Relaxation rate of a kinetically constrained spin chain

In equilibrium the sites of an infinite chain independently hold 0 or 1, with probabilities 1/3 and 2/3. Site i is redrawn at rate 1 in the surroundings 0·01, 0·11, 1·00, 1·11 (the dot is site i), and is frozen otherwise. Bound the generator's gap Δ.

All bounds are rounded outwards (lower ones down, upper ones up). The percentage width comes from the printed bounds, as does the percentage after “at least”, which is rounded down.

Minus the generator is H = Σhᵢ, where hᵢ = g(1 − average over site i), and the rate g depends on the context, which is written with a dot for that site. A site with 11 on its right is always mobile, so that string can spread to free any site, and only constants are invariant.

On 2 free sites (in parentheses) between fixed ones, the nonzero blocks of H are
0(00,01)01 (and 4 more with this spectrum): [[2,−2], [−1,1]]/3, eigenvalues 0, 1
0(00,01,10,11)11: [[4,−2,−2,0], [−1,3,0,−2], [−1,0,3,−2], [0,−1,−1,2]]/3, eigenvalues 0, 1 (×2), 2
1(00,10,11)00: [[2,−2,0], [−1,3,−2], [0,−1,1]]/3, characteristic polynomial x(9x² − 18x + 7), eigenvalues 0, (3 − √2)/3, (3 + √2)/3
1(00,01,10)01: [[4,−2,−2], [−1,1,0], [−1,0,1]]/3, eigenvalues 0, 1/3, 5/3
1(00,01,10,11)11: [[2,−2,0,0], [−1,3,0,−2], [0,0,2,−2], [0,−1,−1,2]]/3, characteristic polynomial x(x − 1)(3x² − 6x + 2), eigenvalues 0, (3 − √3)/3, 1, (3 + √3)/3

On 3 free sites, the slowest blocks of H are
0(000,001,100,101,110)01: [[2,−2,0,0,0], [−1,3,0,−2,0], [0,0,4,−2,−2], [0,−1,−1,2,0], [0,0,−1,0,1]]/3, characteristic polynomial x(81x⁴ − 324x³ + 423x² − 198x + 26), eigenvalues 0, 0.214, 0.600, 1.40, 1.79
0(010,011,100,110,111)00: [[2,−2,0,0,0], [−1,3,0,0,−2], [0,0,2,−2,0], [0,0,−1,3,−2], [0,−1,0,−1,2]]/3, eigenvalues 0, 1/3, 2/3, 4/3, 5/3
1(000,010,011,100,110,111)00: [[2,0,0,−2,0,0], [0,2,−2,0,0,0], [0,−1,3,0,0,−2], [−1,0,0,3,−2,0], [0,0,0,−1,3,−2], [0,0,−1,0,−1,2]]/3, characteristic polynomial x(x − 1)(9x² − 18x + 4)(9x² − 18x + 7), eigenvalues 0, (3 − √5)/3, (3 − √2)/3, 1, (3 + √2)/3, …
1(000,001,100,101,110)01: [[4,−2,−2,0,0], [−1,1,0,0,0], [−1,0,5,−2,−2], [0,0,−1,1,0], [0,0,−1,0,1]]/3, characteristic polynomial x(3x − 1)(27x³ − 99x² + 93x − 13), eigenvalues 0, 0.169, 1/3, 1.30, 2.20
1(000,010,100)10: [[4,−2,−2], [−1,1,0], [−1,0,1]]/3, eigenvalues 0, 1/3, 5/3

Upper bounds. A test function Σₓe^(ikx)uₓ gives Δ ≤ f/S, its Dirichlet form over its variance, per site. Below, [w] is 1 where the string w occurs and 0 elsewhere. For u = [110] at k = π/2, f sums probability × rate × |change|² over one direction of each move that contributes: 01(1→0)00 4/243 × 1/3 × 1; 11(1→0)00 8/243 × 1/3 × 2; 11(1→0)11 32/243 × 1/3 × 1. S is the Fourier sum of the covariances at all distances, and both come from unrounded values. The best few distinct bounds from each length of string, with k the best multiple of π/2 or π/3 for each u:
u | mean | covariance at distance 0, 1, … | k | S | f | Δ ≤
[0] | 1/3 | 2/9 | 0 | 2/9 | 32/243 | 16/27
[10] | 2/9 | 14/81, −4/81 | π | 22/81 | 4/27 | 6/11
[11] | 4/9 | 20/81, 8/81 | 0 | 4/9 | 76/243 | 19/27
[010] | 2/27 | 50/729, −4/729, 8/729 | π | 74/729 | 32/729 | 16/37
[110] | 4/27 | 92/729, −16/729, −16/729 | π/2 | 124/729 | 52/729 | 13/31
[1101] | 8/81 | 584/6561, −64/6561, −64/6561, 32/6561 | 2π/3 | 776/6561 | 16/243 | 54/97
[11010] | 8/243 | 0.0318, −64/59049, −64/59049, −64/59049, … | π/3 | 2072/59049 | 128/6561 | 144/259
[010010] | 4/729 | 0.00546, −16/531441, −16/531441, 0.000376, … | 2π/3 | 3316/531441 | 64/19683 | 432/829
Optimizing u on 2, 3, 7, 9 sites (2, 4, 64, 256 parameters, 0.4 s) gives Δ ≤ 0.540, 0.325, 0.217, 0.199 at k = π, 0, π, π.

Lower bounds. Let εₘ be the least nonzero level of m consecutive terms with the worst fixed boundary. Terms more than 2 apart commute, so their products are ≥ 0, and ‖h‖ ≤ 1. Squaring the block and adding its translates, as Knabe did, then gives Δ ≥ (mεₘ − 2²)/(m − 2), which no length below makes positive. More flexibly, a semidefinite program makes Σᵢⱼhᵢhⱼ/(m − |i − j|) − γΣhᵢ/m + Y⊗1 − 1⊗Y ≥ 0 on the block, where Y acts on the excited states of m − 1 terms, within each class of strings that they connect. Over all translates Y cancels and only distant products are missing, so H² ≥ γH and Δ ≥ γ.
m | largest matrix | εₘ ≥ | that boundary | unknowns in Y | γ | seconds
3 | 8 | 0.1686 | 1…01 | 23 | fails (≈ −0.40) | 0.04
4 | 16 | 0.0695 | 0…01 | 120 | fails (≈ −0.17) | 0.07
5 | 32 | 0.0695 | 0…10 | 546 | 0.0761 | 0.4
6 | 64 | 0.0695 | 0…00 | 2326 | 0.0953 | 5
7 | 128 | 0.0695 | 0…01 | – | not run | 0.06
8 | 256 | 0.0695 | 0…10 | – | not run | 0.2

What mattered at m = 5. Each version of that inequality is limited by a worst block state (uncertified), whose products at distance 0, 1, … add up to about the best γ, in units of its energy. With Y = 0 it has 7, 43, 14, 36, ≈0% of its energy on successive terms, whereas Y forces equal shares.
version | % of its energy in the leading contexts | products by distance | γ
Y = 0 | 1·00: 55, 0·01: 38, 0·11: 7 | 1.000, −0.202, −1.182, ≈0, ≈0 | none
no products beyond distance 2 | 0·01: 54, 1·00: 23, 1·11: 13, 0·11: 10 | 1.000, −0.220, −0.964 | none
full | 1·00: 53, 0·01: 32, 1·11: 9, 0·11: 6 | 1.0000, −0.3929, −0.5854, 0.0316, 0.0230 | 0.0761

So 0.0953 ≤ Δ ≤ 0.199, a width of 52% of the upper bound. The level ε₈ ≤ 0.0696, with 17, 10, 44, 29, ≈0, ≈0, ≈0, ≈0% of its energy on successive terms, lies at least 26% below Δ: the ends put it inside the bulk gap.